Ground state of 19 particles with the inverse-cube repulsion 1/r³ on a ring torus

19 identical classical particles lie on the torus (ρ − 3)² + z² = 1 (ρ is the distance from the z axis). Each of the 171 pairs adds v = 1/r³, with r the straight-line distance. Enclose the lowest energy E₀ over all configurations.

Bounds are rounded outwards (lower ones down, upper ones up). Gaps come from the printed bounds, and shares of the gap are rounded so that they add up.

The tangent in r² at r = 5.81 gives v ≥ 0.012747 − 0.00022658r² (rounded outwards). All points lie in a ball of squared radius 16, so Σ_pairs r² ≤ 5776, and E₀ ≥ 0.87. A regular 19-gon at ρ = 4 has the distances 1.317, 2.598, 3.808, 4.914, 5.886, 6.697, 7.326, 7.755, 7.973. Unrounded, they give v = 0.438, 0.0571, 0.0181, 0.00843, 0.00490, 0.00333, 0.00254, 0.00214, 0.00197, so E₀ ≤ 10.20.

The best of 600 numerical descents (point group C2), with its particles grouped by place on the meridian, and with distances and energies from the unrounded positions:
particles | ρ | z | azimuths φ (°) | nearest r | Σv within
19 | 2.67 to 4 | −0.99 to 0.99 | 0 11 38 51 72 98 102 130 152 164 186 213 217 244 265 277 305 316 338 | 2 to 2.08 | 4.6752
The total, verified and rounded up, gives E₀ ≤ 4.676.

Let K(x, x′) = Σ_m K_m(s, s′) cos m(φ − φ′), s being the place on the meridian. If each K_m is a positive semidefinite form in a few functions of s, then Σ_ij K, with i = j included, is a sum of squares. Subtracting it and sharing the one-body terms among the pairs gives E₀ ≥ 171 min [v − 2K(x, x′) + W(x) + W(x′)] with W = −K(x, x)/18. With functions adapted to the trial configuration above, a semidefinite program picks K at sampled positions, and the minimum is then bounded rigorously on small cells that cover all positions. Its dual, the relaxed optimum, is a pair distribution that no configuration need have. The table gives its (uncertified) particle count and mean z. Gaps are relative to 19a|v′(a)| = 6.62, with a = 2.05 the median nearest distance.
functions for m = 0, 1, … | relaxed optimum | lower bound | gap | seconds
4 2 1 1 | 19 at ≈0 | 2.45 | 34% | 5.4
4 3 3 1 1 1 | 19 at −0.01 | 3.762 | 14% | 5.5
6 5 5 3 3 2 1 1 | 19 at ≈0 | 4.464 | 3.2% | 7.0
8 7 7 5 5 5 3 3 2 2 1 1 | 19 at ≈0 | 4.633 | 0.65% | 7.4
10 9 9 9 8 7 7 6 5 4 4 3 2 2 1 1 | 19 at ≈0 | 4.656 | 0.30% | 13

Of the best kernel's gap of 0.020 (with shares from unrounded values), 30% is the trial's Σ_ij K, led by m = 5 (7%), m = 1 (5%), m = 4 (4%) and m = 3 (4%). Passing from sampled positions to whole cells loses 18%, and the rest is pairs above the minimum.

In all, 4.656 ≤ E₀ ≤ 4.676, a gap of 0.30% against the tangent's 57%.